Bounds from closed walks for the Hubbard model on the rectangular lattice at n = 1

Spin-½ electrons move on an infinite two-dimensional lattice. The bond vectors, in the lattice basis, are of two types:
  α (chains): (1,0), with t = 1
  β (between chains): (0,1), with t = 0.5
Each site has four bonds.

  H = −Σ_bonds t T_ij + Σ_sites U d_i,

with T_ij = Σ_σ (c†_iσ c_jσ + h.c.), n_i = n_i↑ + n_i↓ and d_i = n_i↑ n_i↓. Here U = 8. There is n = 1 electron per site, and e is the ground-state energy per site. What do closed walks prove about e and ⟨d⟩?

Bounds are rounded outwards (lower ones down, upper ones up). Gaps come from the printed bounds, as does the percentage after “at least”, which is rounded down.

The Langer–Mattis bound. The lattice is bipartite, so averaging over particle–hole conjugation makes every ⟨n_iσ⟩ = ½. Then b_iσ = (2n_i,−σ − 1)c_iσ has {b, b†} = 1 and ⟨{c, b†}⟩ = 0, so c and b obey Pauli's principle as two orbitals would. Since d = (c†b + b†c)/4 + n_σ/2, H is quadratic in them apart from U/4 per site, and a level ε of the hopping matrix gives the block [[ε, 1], [1, 0]] for each spin. Filling the negative levels gives
  e ≥ 2 − avg √(ε² + 4),
where avg is the mean over that matrix's spectrum. The Fermi sea in a staggered magnetic field ±Δ has ⟨d_i⟩ = ¼ − m_i², m_i being its staggered shift of ⟨n_i↑⟩. With |U|m² ≥ 2Δm − Δ²/|U|,
  e ≤ 2 + Δ²/8 − avg √(ε² + Δ²).

The band is ε = −2 cos k₁ − cos k₂. Let w count the walks of j steps to each site, weighted by the product of their t. Then Σw², averaged over the start, is M_2j = avg ε^2j.
  From the origin, by j:
    1: 1 on (−1,0), (1,0); 0.5 on (0,−1), (0,1). Σw² = 2.5.
    2: 2.5 on (0,0); 1 on (−2,0), (−1,−1), (−1,1), (1,−1), (1,1), (2,0); 0.25 on (0,−2), (0,2). Σw² = 12.375.
    3: 4.5 on (−1,0), (1,0); 3.375 on (0,−1), (0,1); 1.5 on (−2,−1), (−2,1), (2,−1), (2,1); 1 on (−3,0), (3,0); 0.75 on (−1,−2), (−1,2), (1,−2), (1,2); 0.125 on (0,−3), (0,3). Σw² = 76.5625.
    4: 12.375 on (0,0); 7.5 on 4 sites; 7 on (−2,0), (2,0); 3.25 on (0,−2), (0,2); 2 on 4 sites; 1.5 on 4 sites; 1 on (−4,0), (4,0); 0.5 on 4 sites; 0.0625 on (0,−4), (0,4). Σw² = 67235/128.
    5: 26.875 on (−1,0), (1,0); 22.8125 on (0,−1), (0,1); 13.75 on 4 sites; 10 on (−3,0), (3,0); 8.75 on 4 sites; 2.65625 on (0,−3), (0,3); 2.5 on 8 sites; 1.25 on 4 sites; 1 on (−5,0), (5,0); 0.3125 on 4 sites; 0.03125 on (0,−5), (0,5). Σw² ≈ 3820.6.
Carried on to j = 6, this gives M_2 = 2.5, M_4 = 12.375, M_6 = 76.5625, M_8 = 67235/128, M_10 ≈ 3820.6 and M_12 ≈ 28854. Numbers marked ≈ are rounded from exact fractions, which the later steps use.

In x = ε², the square root has negative even derivatives and positive odd ones. So Gauss's quadrature overestimates its mean, and Radau's, with an extra node at x = 0, underestimates it.
  One Gauss node, at M_2: e ≥ 2 − √(2.5 + 4) ≥ −0.5496.
  One Radau node, at M_4/M_2 = 4.95 with weight M_2²/M_4 = 50/99, and Δ = 3.7: 2 + 1.71125 − (49/99) × 3.7 − (50/99)√(4.95 + 13.69) gives e ≤ −0.3005.
More nodes are zeros of the orthogonal polynomials P_(j+1) = εP_j − a_j P_(j−1), with a_j = 2.5, 2.45, 2449/980, ≈2.1085, ≈2.4084, ≈2.2143. An equation with ≈ has rounded coefficients, and the nodes solve the exact one. Each sum is of weight × square root, and its bound is certified from unrounded values.
  Gauss, to M_6: 392x² − 2920x + 2449 = 0 at 0.96326 and 6.48572; 0.72173 × 2.22784 + 0.27827 × 3.23817 ≈ 2.50898, so e ≥ −0.5090.
  Radau, to M_8, Δ = 3.7: 39184x² − 374500x + 653765 = 0 at 2.29845 and 7.25902; 0.30962 × 3.70000 + 0.50629 × 3.99856 + 0.18409 × 4.57701 ≈ 4.01261, so e ≤ −0.3013.
  Gauss, to M_10: x³ − 11.966x² + 34.624x − 15.046 ≈ 0 at 0.52595, 3.69257 and 7.74731; 0.54151 × 2.12743 + 0.32971 × 2.77355 + 0.12878 × 3.42743 ≈ 2.50788, so e ≥ −0.5079.
  Radau, to M_12, Δ = 3.7: x³ − 14.18x² + 55.788x − 51.991 ≈ 0 at 1.35264, 4.77070 and 8.05682; 0.22001 × 3.70000 + 0.44888 × 3.87848 + 0.23579 × 4.29659 + 0.09532 × 4.66335 ≈ 4.01261, so e ≤ −0.3013.
Walks of 16, 24 or 32 steps give −0.5079 ≤ e ≤ −0.3013, in <0.1 s. By Radau's rule the lower formula is at most −0.5078.

Anderson's bound instead spreads one cell of H − μN over equivalent terms of an operator h on the sites 01 02 10 11 12 21, numbered from 1, and takes its lowest level over all particle numbers. Sites are named by position, so 10 is the site at (1,0). The best weights, at μ = 4, round to
  h = −0.51 T_14 − 0.02 T_25 − 0.47 T_46 − 0.05 T_12 − 0.21 T_34 − 0.24 T_45 + 0.88 d_1 + 0.1 d_2 − 0.01 d_3 + 6.46 d_4 + 0.02 d_5 + 0.55 d_6 − 0.44 n_1 − 0.05 n_2 + 0.01 n_3 − 3.23 n_4 − 0.01 n_5 − 0.28 n_6.
With 0, 1, 2, … electrons the lowest levels are about 0.00, −3.42, −4.17, −4.43, −4.489, −4.510, −4.507, −4.501, −4.480, −4.42, −4.16, −3.42, 0.00. The proved minimum gives e ≥ −4.5099 + 4 = −0.5099. A separate certificate, not shown, has less rounded coefficients, and its own minimum over all particle numbers gives −0.5064.
Below, U varies, and the best bounds' gap is relative to |upper bound|.
U | Langer–Mattis | cluster | upper bound | gap
2 | −0.9870 | −1.1584 | −0.8653 | 14%
4 | −0.7625 | −0.8607 | −0.5503 | 39%
8 | −0.5079 | −0.5064 | −0.3013 | 68%
16 | −0.2921 | −0.2472 | −0.1546 | 60%
32 | −0.1534 | −0.1160 | −0.0779 | 49%
The cluster is better at U = 8, 16 and 32. At large U the two formulas tend to −5/|U| and −2.5/|U|.

At U = 8, a matrix-product state of bond dimension 120 on independent strips improves the upper bound to −0.3484, so at least 22% of the gap between the two 32-step bounds lies on the upper side. Thus −0.5064 ≤ e ≤ −0.3484. The lower bound comes from the separate certificate for the cluster. Since e is concave in U with slope ⟨d⟩, the chord to U = 16 gives ⟨d⟩ ≥ (−0.2472 + 0.3484)/8 ≥ 0.012, and that to U = 4 gives ⟨d⟩ ≤ (−0.3484 + 0.7625)/4 ≤ 0.104. Uncertified, the lower formula's slope is 0.044, and the best trial state has 0.038.